The critical coupling of a well with an algebraic tail in two dimensions

(a) A particle in two dimensions has H = p² − λv, with ħ = 1, v = y²(3/2 − y) and y = 1/(1 + r²). Enclose the coupling λ₁ above which it has a negative level with angular momentum ℓ = 1.
(b) As in (a), with v = y²(3 − y).
(c) As in (a), with v = y²(4 − y).

Bounds are rounded outwards (lower ones down, upper ones up). Gaps and percentages come from the rounded numbers as printed.

(a) Writing ψ = re^(iθ)f(r) makes f a radial function in 4 dimensions, with ∇²f = f″ + 3f′/r and weight r³. Below, f, g, h and both sides of the rule for −∇² carry an unwritten factor y, which gives the zero-energy decay. Let G invert f ↦ −∇²f; here −∇² takes yⁿ to (4n + 4)[(n + 2)yⁿ⁺² − nyⁿ⁺¹]. Then 1/λ₁ is the top eigenvalue of the positive Birman–Schwinger operator K = Gv. The trace of K is ∫rv dr/2 = 1/4, so λ₁ ≥ 4.

For f > 0 and g = Kf, −∇²g = vf, so Barta's inequality and the Rayleigh quotient of g give inf f/g ≤ λ₁ ≤ ∫vfg/∫vg². Integrals use ∫yⁿ⁺¹/∫yⁿ = n/(n + 2) with that factor squared and the weight, in units of ∫y².

With f = 1, vf = 3y²/2 − y³ and g = (1/48)h, where h = 7 − 2y.
  (7 − 2y)(f/g − 48/7) = 96y/7 ≥ 0
  ∫vfh = 21/2 − 5 + 3/5 = 61/10
  ∫vh² = 147/2 − 91/2 + 51/5 − 4/5 = 187/5
So λ₁ ≥ 48/7 > 6.85714 and λ₁ ≤ 48·(61/10)/(187/5) = 1464/187 < 7.82888.

With f = 7 − 2y, vf = 21y²/2 − 10y³ + 2y⁴ and g = (1/48)h, where h = 45 − 18y + 2y².
  (45 − 18y + 2y²)(f/g − 112/15) = 192y/5 − 224y²/15 = y(192/5 − 224y/15) ≥ 0
  ∫vfh = 945/2 − 639/2 + 873/10 − 56/5 + 4/7 = 16077/70
  ∫vh² = 6075/2 − 4455/2 + 3564/5 − 612/5 + 78/7 − 3/7 = 49389/35
So λ₁ ≥ 112/15 > 7.46666 and λ₁ ≤ 48·(16077/70)/(49389/35) < 7.81243.

With f = 45 − 18y + 2y², vf = 135y²/2 − 72y³ + 21y⁴ − 2y⁵ and g = (1/80)h, where h = 468 − 207y + 33y² − 2y³.
  (468 − 207y + 33y² − 2y³)(f/g − 100/13) = 1980y/13 − 1220y²/13 + 200y³/13 = (200/13)y(y − 61/20)² + 239y/26 ≥ 0
  ∫vfh = 31590 − 95337/4 + 161757/20 − 7794/5 + 1251/7 − 81/7 + 1/3 = 1517489/105
  ∫vh² = 328536 − 254826 + 365229/4 − 97038/5 + 36819/14 − 6345/28 + 23/2 − 4/15 = 31085083/210
So λ₁ ≥ 100/13 > 7.69230 and λ₁ ≤ 80·(1517489/105)/(31085083/210) < 7.81077.

So 7.69230 ≤ λ₁ ≤ 7.81077, a gap of 1.5% of λ₁ itself. Numerically (uncertified) λ₁ ≈ 7.810574. On the same scale the lower bounds 4.00000, 6.85714, 7.46666 and 7.69230 miss it by 49%, 12%, 4.4% and 1.5%, and the upper bounds 7.82888, 7.81243 and 7.81077 by 0.23%, 0.024% and 0.0025%.

(b) The trace of K is ∫rv dr/2 = 5/8, so λ₁ ≥ 8/5 = 1.6.

With f = 1, vf = 3y² − y³ and g = (1/24)h, where h = 8 − y.
  (8 − y)(f/g − 3) = 3y ≥ 0
  ∫vfh = 24 − 11/2 + 3/10 = 94/5
  ∫vh² = 192 − 56 + 57/10 − 1/5 = 283/2
So λ₁ ≥ 3 and λ₁ ≤ 24·(94/5)/(283/2) = 4512/1415 < 3.18870.

With f = 8 − y, vf = 24y² − 11y³ + y⁴ and g = (1/48)h, where h = 123 − 21y + y².
  (123 − 21y + y²)(f/g − 128/41) = 720y/41 − 128y²/41 = y(720/41 − 128y/41) ≥ 0
  ∫vfh = 2952 − 1857/2 + 567/5 − 32/5 + 1/7 = 29829/14
  ∫vh² = 45387 − 30627/2 + 21681/10 − 813/5 + 45/7 − 3/28 = 898389/28
So λ₁ ≥ 128/41 > 3.12195 and λ₁ ≤ 48·(29829/14)/(898389/28) < 3.18747.

So 3.12195 ≤ λ₁ ≤ 3.18747, a gap of 2.1% of λ₁ itself. Numerically (uncertified) λ₁ ≈ 3.187315. On the same scale the lower bounds 1.60000, 3.00000 and 3.12195 miss it by 50%, 5.9% and 2.1%, and the upper bounds 3.18870 and 3.18747 by 0.043% and 0.0049%.

(c) The trace of K is ∫rv dr/2 = 7/8, so λ₁ ≥ 8/7 > 1.14285.

With f = 1, vf = 4y² − y³ and g = (1/24)h, where h = 11 − y.
  (11 − y)(f/g − 24/11) = 24y/11 ≥ 0
  ∫vfh = 44 − 15/2 + 3/10 = 184/5
  ∫vh² = 484 − 209/2 + 39/5 − 1/5 = 3871/10
So λ₁ ≥ 24/11 > 2.18181 and λ₁ ≤ 24·(184/5)/(3871/10) = 8832/3871 < 2.28159.

With f = 11 − y, vf = 44y² − 15y³ + y⁴ and g = (1/48)h, where h = 235 − 29y + y².
  (235 − 29y + y²)(f/g − 528/235) = 4032y/235 − 528y²/235 = y(4032/235 − 528y/235) ≥ 0
  ∫vfh = 10340 − 4801/2 + 1071/5 − 44/5 + 1/7 = 570153/70
  ∫vh² = 220900 − 109745/2 + 28311/5 − 1543/5 + 62/7 − 3/28 = 3427797/20
So λ₁ ≥ 528/235 > 2.24680 and λ₁ ≤ 48·(570153/70)/(3427797/20) < 2.28113.

So 2.24680 ≤ λ₁ ≤ 2.28113, a gap of 1.5% of λ₁ itself. Numerically (uncertified) λ₁ ≈ 2.281071. On the same scale the lower bounds 1.14285, 2.18181 and 2.24680 miss it by 50%, 4.4% and 1.5%, and the upper bounds 2.28159 and 2.28113 by 0.023% and 0.0026%.